Metropolis dynamics of an Ising chain with second-neighbour coupling

Each site of an infinite chain has a spin + or −. A configuration's weight has a factor 1/2 for each pair of equal neighbours, 1/3 for each equal pair at distance 2 and 2 for each + spin. Each site flips at the rate min(1, new weight/old weight). Bound the generator's gap Δ in equilibrium.

All bounds are rounded outwards (lower ones down, upper ones up), and the certificate's g − Σa is rounded down. The percentage width comes from the printed bounds, as does the percentage after “at least”, which is rounded down.

Minus the generator is H = Σhᵢ, where hᵢ flips site i (the dot), and is a projector times the sum g of its two rates:
context | + → − | − → + | g
++·++ | 1 | 1/18 | 19/18
++·+− −+·++ | 1 | 1/2 | 3/2
++·−+ +−·++ | 1 | 2/9 | 11/9
++·−− +−·+− −+·−+ −−·++ | 1/2 | 1 | 3/2
+−·−+ | 1 | 8/9 | 17/9
+−·−− −−·−+ | 1/8 | 1 | 9/8
−+·+− | 2/9 | 1 | 11/9
−+·−− −−·+− | 1/18 | 1 | 19/18
−−·−− | 1/72 | 1 | 73/72

Path coupling gives Δ ≥ κ if a one-site difference between two copies always heals faster, by κ, than it spreads. It spreads to a neighbour at the difference of that neighbour's two flip rates. The worst contexts, one for each net rate:
context | healing rate | spreading rates at offsets −2,−1,1,2 | net
+−−+·+−−+ | 11/9 | 7/9, 3/8, 3/8, 7/9 | −13/12
++−+·−−++ | 19/18 | 4/9, 3/8, 2/3, 7/9 | −29/24
++−−·+++− | 3/2 | 7/9, 2/3, 1/2, 7/9 | −11/9
++−−·+−+− | 19/18 | 7/9, 2/3, 3/8, 1/2 | −91/72
+−+−·+++− | 11/9 | 7/8, 1/2, 1/2, 7/9 | −103/72
So it fails.

On 2 free sites (in parentheses) between fixed ones, the slowest blocks of H are
++(++,+−,−+,−−)+− (and 1 more with this spectrum): [[36,−18,−18,0], [−9,27,0,−18], [−1,0,10,−9], [0,−4,−18,22]]/18, characteristic polynomial x(162x³ − 855x² + 1397x − 705), eigenvalues 0, 1.01, 1.65, 2.62
++(++,+−,−+,−−)−− (and 1 more with this spectrum): [[12,−4,−8,0], [−8,12,0,−4], [−4,0,5,−1], [0,−8,−8,16]]/8, characteristic polynomial x(32x³ − 180x² + 312x − 165), eigenvalues 0, 1.02, 1.80, 2.80
+−(++,+−,−+,−−)+− (and 1 more with this spectrum): [[22,−4,−18,0], [−18,36,0,−18], [−4,0,5,−1], [0,−16,−18,34]]/18, characteristic polynomial x(1458x³ − 7857x² + 12483x − 6020), eigenvalues 0, 0.951, 1.46, 2.98
−+(++,+−,−+,−−)+−: [[4,−2,−2,0], [−1,2,0,−1], [−1,0,2,−1], [0,−2,−2,4]]/2, eigenvalues 0, 1, 2, 3
−−(++,+−,−+,−−)−−: [[8,−4,−4,0], [−72,73,0,−1], [−72,0,73,−1], [0,−72,−72,144]]/72, characteristic polynomial x(72x − 73)(648x² − 2025x + 1441), eigenvalues 0, 73/72, 1.10, 2.03

On 3 free sites, the slowest blocks of H are
++(+++,++−,+−+,+−−,−++,−+−,−−+,−−−)++: [[54,−18,−18,0,−18,0,0,0], [−1,37,0,−18,0,−18,0,0], [−1,0,37,−18,0,0,−18,0], [0,−4,−4,17,0,0,0,−9], [−1,0,0,0,37,−18,−18,0], [0,−9,0,0,−9,36,0,−18], [0,0,−4,0,−4,0,17,−9], [0,0,0,−18,0,−16,−18,52]]/18, eigenvalues 0, (27 − 2√43)/18, 1.14, 2.16, (27 + 2√43)/18, …
+−(+++,++−,+−+,+−−,−++,−+−,−−+,−−−)−+: [[160,−72,−16,0,−72,0,0,0], [−16,56,0,−4,0,−36,0,0], [−72,0,216,−72,0,0,−72,0], [0,−72,−64,145,0,0,0,−9], [−16,0,0,0,56,−36,−4,0], [0,−72,0,0,−72,145,0,−1], [0,0,−64,0,−72,0,145,−9], [0,0,0,−72,0,−72,−72,216]]/72, eigenvalues 0, 0.734, 1.02, 2.06, 2.11, …

A short certificate, checked exactly, is M = 0.5{h₁,h₂} + 0.5{h₂,h₃} + {h₁,h₃} + ΣᵢΣ_P aᵢ(P) g(P) Pᵢ ≥ 0, where h = Σg(P) P, with one projector P for each context:
context | g | a₁, a₂, a₃ | g − Σa
++·++ | 19/18 | 0.4, 0.1, 0.39 | 0.165
++·+− | 3/2 | 0.45, 0.1, 0.79 | 0.16
++·−+ | 11/9 | 0.35, 0.02, 0.69 | 0.162
++·−− | 3/2 | 0.85, 0.05, 0.44 | 0.16
+−·++ | 11/9 | 0.68, 0.02, 0.36 | 0.162
+−·+− | 3/2 | 0.79, 0.11, 0.44 | 0.16
+−·−+ | 17/9 | 0.8, 0.14, 0.78 | 0.168
+−·−− | 9/8 | 0.6, 0.1, 0.26 | 0.165
−+·++ | 3/2 | 0.75, 0.1, 0.49 | 0.16
−+·+− | 11/9 | 0.5, 0.03, 0.53 | 0.162
−+·−+ | 3/2 | 0.45, 0.11, 0.78 | 0.16
−+·−− | 19/18 | 0.65, 0.04, 0.2 | 0.165
−−·++ | 3/2 | 0.45, 0.05, 0.84 | 0.16
−−·+− | 19/18 | 0.2, 0.04, 0.65 | 0.165
−−·−+ | 9/8 | 0.2, 0.1, 0.66 | 0.165
−−·−− | 73/72 | 0.6, −0.4, 0.65 | 0.163
The anticommutators have total weight 1 at each distance up to 2, as in H², and farther terms commute and have products ≥ 0. So the translates of M add up to at most H² − 0.16H, and Δ ≥ 0.16.

The transfer matrix on ++, +−, −+, −− is [[2,6,0,0], [0,0,4,3], [6,2,0,0], [0,0,12,1]]/6. From 162x⁴ − 81x³ − 27x² − 144x − 128 = 0 its top eigenvalue is 1.383, with left vector (1, 0.9759, 1.050, 0.4010) and right (1, 1.050, 0.9759, 1.604). Unrounded, these give P(+++) = 0.065, P(++−) = 0.206, P(+−+) = 0.124, P(+−−) = 0.153, P(−++) = 0.206, P(−+−) = 0.072, P(−−+) = 0.153, P(−−−) = 0.021.

Upper bounds. A test function Σₓe^(ikx)uₓ gives Δ ≤ f/S, its Dirichlet form over its variance, per site. Below, [w] is 1 where the string w occurs and 0 elsewhere. For u = spin at k = π/2, f sums probability × rate × |change|² over one direction of each move that contributes: ++(−→+)++ 0.0682 × 1/18 × 4; ++(−→+)+− 0.0239 × 1/2 × 4; ++(−→+)−+ 0.0998 × 2/9 × 4; ++(−→+)−− 0.0137 × 1 × 4; −+(−→+)++ 0.0239 × 1/2 × 4; −+(−→+)+− 0.00835 × 1 × 4; −+(−→+)− 0.0397 × 1 × 4; +−(−→+)++ 0.0998 × 2/9 × 4; +−(−→+)+− 0.0349 × 1 × 4; +−(−→+)−+ 0.0162 × 8/9 × 4; +−(−→+)−− 0.00222 × 1 × 4; −−(−→+) 0.0210 × 1 × 4. S is the Fourier sum of the covariances at all distances, and both come from unrounded values. The best few distinct bounds from each length of string, with k the best multiple of π/2 or π/3 for each u:
u | mean | covariance at distance 0, 1, … | k | S | f | Δ ≤
spin | 0.0966 | 0.991, −0.119, −0.444 | π/2 | 2.43 | 0.825 | 0.340
[++] | 0.271 | 0.197, −0.00808, −0.0576 | π/2 | 0.422 | 0.223 | 0.529
[+−] | 0.277 | 0.200, −0.0770, −0.0448 | π/2 | 0.3472 | 0.2064 | 0.595
[++−] | 0.206 | 0.163, −0.0423, −0.0423 | π/2 | 0.3235 | 0.2110 | 0.653
[+−−] | 0.153 | 0.130, −0.0235, −0.0235 | π/2 | 0.2398 | 0.1748 | 0.729
[−++−] | 0.156 | 0.132, −0.0243, −0.0243, 0.0149 | π/2 | 0.2244 | 0.1577 | 0.703
Optimizing u on 3, 4, 5, 7, 9 sites (4, 8, 16, 64, 256 parameters, 0.7 s) gives Δ ≤ 0.299, 0.298, 0.2948, 0.2944, 0.2944 at k = 13π/24.

Lower bounds. Let εₘ be the least nonzero level of m consecutive terms with the worst fixed boundary. Terms more than 2 apart commute, so their products are ≥ 0, and ‖h‖ ≤ 17/9. Squaring the block and adding its translates, as Knabe did, then gives Δ ≥ (mεₘ − 2² × 17/9)/(m − 2), which no length below makes positive. More flexibly, a semidefinite program makes Σᵢⱼhᵢhⱼ/(m − |i − j|) − γΣhᵢ/m + Y⊗1 − 1⊗Y ≥ 0 on the block, where Y acts on the excited states of m − 1 terms, within each class of strings that they connect. Over all translates Y cancels and only distant products are missing, so H² ≥ γH and Δ ≥ γ.
m | largest matrix | εₘ ≥ | that boundary | unknowns in Y | γ | seconds
3 | 8 | 0.7343 | +−…−+ | 96 | 0.207 | 0.09
4 | 16 | 0.6229 | +−…−+ | 448 | 0.253 | 0.2
5 | 32 | 0.5521 | +−…−+ | 1920 | 0.279 | 3
6 | 64 | 0.4794 | ++…−+ | 7936 | 0.2861 | 94
7 | 128 | 0.4727 | +−…−+ | – | not run | 0.2
8 | 256 | 0.4030 | +−…−+ | – | not run | 0.7

What mattered at m = 5. Each version of that inequality is limited by a worst block state (uncertified), whose products at distance 0, 1, … add up to about the best γ, in units of its energy. With Y = 0 it has 23, 1, 52, 1, 23% of its energy on successive terms, whereas Y forces equal shares.
version | % of its energy in the leading contexts | products by distance | γ
Y = 0 | +−·+−: 19, −+·−+: 19, ++·−+: 10, +−·++: 10, the rest: 42 | 1.432, −0.038, −1.414, 0.008, 0.006 | none
no products beyond distance 2 | +−·+−: 12.3, −+·−+: 12.3, ++·−+: 11.2, +−·++: 11.2, the rest: 53.0 | 1.384, −0.112, −1.025 | 0.247
full | +−·+−: 12.6, −+·−+: 12.6, ++·−+: 11.0, +−·++: 11.0, the rest: 52.8 | 1.404, −0.115, −1.022, 0.006, 0.007 | 0.279

So 0.2861 ≤ Δ ≤ 0.2944, a width of 2.8% of the upper bound. The level ε₈ exceeds Δ by at least 36%.